Casimir inequalities for a spin-½ Heisenberg strip with five sites and three triangles per cell

Each cell n ∈ ℤ has spins aₙ, bₙ, cₙ, dₙ and fₙ of length ½ (ħ = 1), and

H = Σₙ [aₙ·bₙ + bₙ·dₙ + aₙ·cₙ + cₙ·dₙ + bₙ·cₙ + bₙ·fₙ + cₙ·fₙ + fₙ·bₙ₊₁].

Bound the ground-state energy per cell, e, in exact rationals by adding angular momenta.

Bounds and percentage ranges are rounded outwards (lower ends down, upper ends up), but a fraction's decimal after ≈ is rounded to the nearest. The gap and percentages come from the printed bounds.

Averaged over n, let x = ⟨aₙ·bₙ + bₙ·dₙ⟩/2, y = ⟨aₙ·cₙ + cₙ·dₙ⟩/2, z = ⟨bₙ·cₙ⟩, u = ⟨bₙ·fₙ⟩, v = ⟨cₙ·fₙ⟩ and w = ⟨fₙ·bₙ₊₁⟩, so that e = 2x + 2y + z + u + v + w. A block here is two groups of spins, with one coupling inside each and one between them. The pairs in a group of total length A add up to [A(A + 1) − Σs(s + 1)]/2, and groups of lengths A ≥ B have a scalar product in [−B(A + 1), AB]. A block's lowest level, averaged over its images under the lattice's symmetries, is a linear inequality on the means, and a linear program combines these.

Single bonds give x ≥ −3/4, y ≥ −3/4, z ≥ −3/4, u ≥ −3/4, v ≥ −3/4 and w ≥ −3/4, so e ≥ −3/2 − 3/2 − 3/4 − 3/4 − 3/4 − 3/4 = −6.

Blocks of three spins:
- (a₁ + b₁ + c₁)² ≥ 3/4 (spin ½ or more) puts its three pairs' sum at or above (3/4 − 3×3/4)/2, so x + y + z ≥ −3/4 (the last optimum had −9/4).
- b₁·(d₁ + f₁) ≥ −½×(1 + 1), so x + u ≥ −1 (was −3/2).
- c₁·(a₁ + d₁) ≥ −½×(1 + 1), so y ≥ −1/2 (was −3/4).
- f₁·(c₁ + b₂) ≥ −½×(1 + 1), so v + w ≥ −1 (was −3/2).
Then e = (x + y + z) + (x + u) + y + (v + w) ≥ −3/4 − 1 − 1/2 − 1 = −13/4 = −3.25. An optimal point is x = −1/2, y = −1/2, z = 1/4, u = −1/2, v = −1/2, w = −1/2.

Blocks of four spins:
- b₁·(a₁ + d₁ + f₁) ≥ −½×(3/2 + 1), so 2x + u ≥ −5/4 (was −3/2).
- b₂·(f₁ + a₂ + f₂) ≥ −½×(3/2 + 1), so x + u + w ≥ −5/4 (was −3/2).
- b₂·(f₁ + a₂ + d₂) ≥ −½×(3/2 + 1), so 2x + w ≥ −5/4 (was −3/2).
- c₁·(a₁ + d₁ + f₁) ≥ −½×(3/2 + 1), so 2y + v ≥ −5/4 (was −3/2).
- f₁·(b₁ + c₁ + b₂) ≥ −½×(3/2 + 1), so u + v + w ≥ −5/4 (was −3/2).
Then e = (x + y + z) + (1/6)(2x + u) + (1/3)(x + u + w) + (1/6)(2x + w) + (1/2)(2y + v) + (1/2)(u + v + w) ≥ −3/4 − 5/24 − 5/12 − 5/24 − 5/8 − 5/8 = −17/6 ≈ −2.8333. An optimal point is x = −5/12, y = −5/12, z = 1/12, u = −5/12, v = −5/12, w = −5/12.

Blocks of five spins:
- With b₁ + c₁ of length 0 or 1, 2 (b₁ + c₁)·(a₁ + d₁ + f₁) + 5 b₁·c₁ is at least 0 − 15/4 = −15/4 or −5 + 5/4 = −15/4, so 4x + 4y + 5z + 2u + 2v ≥ −15/4 (was −55/12).
Then e = (1/5)(4x + 4y + 5z + 2u + 2v) + (2/5)(x + u + w) + (2/5)(2x + w) + (2/5)y + (2/5)(2y + v) + (1/5)(u + v + w) ≥ −3/4 − 1/2 − 1/2 − 1/5 − 1/2 − 1/4 = −27/10 = −2.7. An optimal point is x = −1/4, y = −1/2, z = 1/20, u = −1/4, v = −1/4, w = −3/4. Such blocks of six gain nothing in x, y, z, u, v and w alone.

Bring in the uncoupled p = ⟨fₙ·cₙ₊₁⟩, which must cancel in the end:
- With b₂ + c₂ of length 0 or 1, (b₂ + c₂)·(f₁ + a₂ + d₂ + f₂) + 3 b₂·c₂ is at least 0 − 9/4 = −9/4 or −3 + 3/4 = −9/4, so 2x + 2y + 3z + u + v + w + p ≥ −9/4.
- b₂·(f₁ + a₂ + d₂ + f₂) ≥ −½×(2 + 1), so 2x + u + w ≥ −3/2.
- With f₁ + b₂ of length 0 or 1, −2 c₂·(f₁ + b₂) + f₁·b₂ is at least 0 − 3/4 = −3/4 or −1 + 1/4 = −3/4, so −2z + w − 2p ≥ −3/4.
Then e = (1/13)(4x + 4y + 5z + 2u + 2v) + (4/13)(2x + 2y + 3z + u + v + w + p) + (7/13)(2x + u + w) + (7/13)(2y + v) + (2/13)(−2z + w − 2p) ≥ −15/52 − 9/13 − 21/26 − 35/52 − 3/26 = −67/26 ≈ −2.5769. An optimal point is x = −21/52, y = −9/26, z = 9/52, u = −1/4, v = −29/52, w = −23/52, p = −1/52.

All two-group blocks of up to six among seven consecutive spins (ordered a₁, b₁, c₁, d₁, f₁, a₂, …), with 23 unknowns, give e ≥ −5/2 = −2.5 from 5 inequalities, a separate certificate that is not printed. The uncoupled p was picked with hindsight, by trying subsets of the means in this program's certificate.

From above, take products of blocks in which two groups at full length are coupled to their least total spin. The projection theorem gives the moments, and a bond between blocks has their product. Periods of 1 and 2 cells were searched.
- Single spins, repeated every cell: point a₁, d₁, f₁ up and b₁, c₁ down. Then x = −1/4, y = −1/4, z = 1/4, u = −1/4, v = −1/4 and w = −1/4, so e ≤ −3/2 = −1.5.
- Pairs: nothing lower was found.
- Up to five spins, repeated every cell: couple a₁ + d₁ + f₁ (spin 3/2) with b₁ + c₁ (spin 1) to total spin ½, pointing up, so that, for example, ⟨a₁·b₁⟩ = −5/12, ⟨aᶻ₁⟩ = 5/18 and ⟨bᶻ₁⟩ = −1/6. Then x = −5/12, y = −5/12, z = 1/4, u = −5/12, v = −5/12 and w = −5/108, so e ≤ −62/27 ≈ −2.2963.

Numerically, locally translation-invariant density matrices on 11 spins certify e ≥ −2.4248 (0.9 s for the best cluster tried), and a matrix-product state of bond dimension 32 certifies e ≤ −2.4149 (0.9 s). The gap between the rational bounds −5/2 (from all two-group blocks) and −62/27 is 0.204, about 8.4% of |e| ≈ 2.4149. By the numerical bounds, the rational lower bound's own error is 36 to 42% of that gap.

The matrix-product state has x = −0.3856, y = −0.4350, z = 0.2264, u = −0.3402, v = −0.3618, w = −0.2981 and p = −0.1032 (uncertified). Its excess over −67/26 is the sum of each inequality's slack times its multiplier:

inequality | slack | multiplier | product
4x + 4y + 5z + 2u + 2v ≥ −15/4 | 0.1956 | 1/13 | 0.0150
2x + 2y + 3z + u + v + w + p ≥ −9/4 | 0.1847 | 4/13 | 0.0568
2x + u + w ≥ −3/2 | 0.0905 | 7/13 | 0.0487
2y + v ≥ −5/4 | 0.0182 | 7/13 | 0.0098
−2z + w − 2p ≥ −3/4 | 0.2055 | 2/13 | 0.0316

These products, from the rounded means, add up to 0.1619.

With coupling J on the w bonds, e = 2x + 2y + z + u + v + Jw. Leaving out the uncoupled pairs, the inequalities above give:

J | optimal x, y, z, u, v, w | e ≥
0 to 3/5 | −1/2, −1/4, 1/4, −1/4, −3/4, −1/4 | −9/4 − (1/4)J
3/5 to 4 | −1/4, −1/2, 1/20, −1/4, −1/4, −3/4 | −39/20 − (3/4)J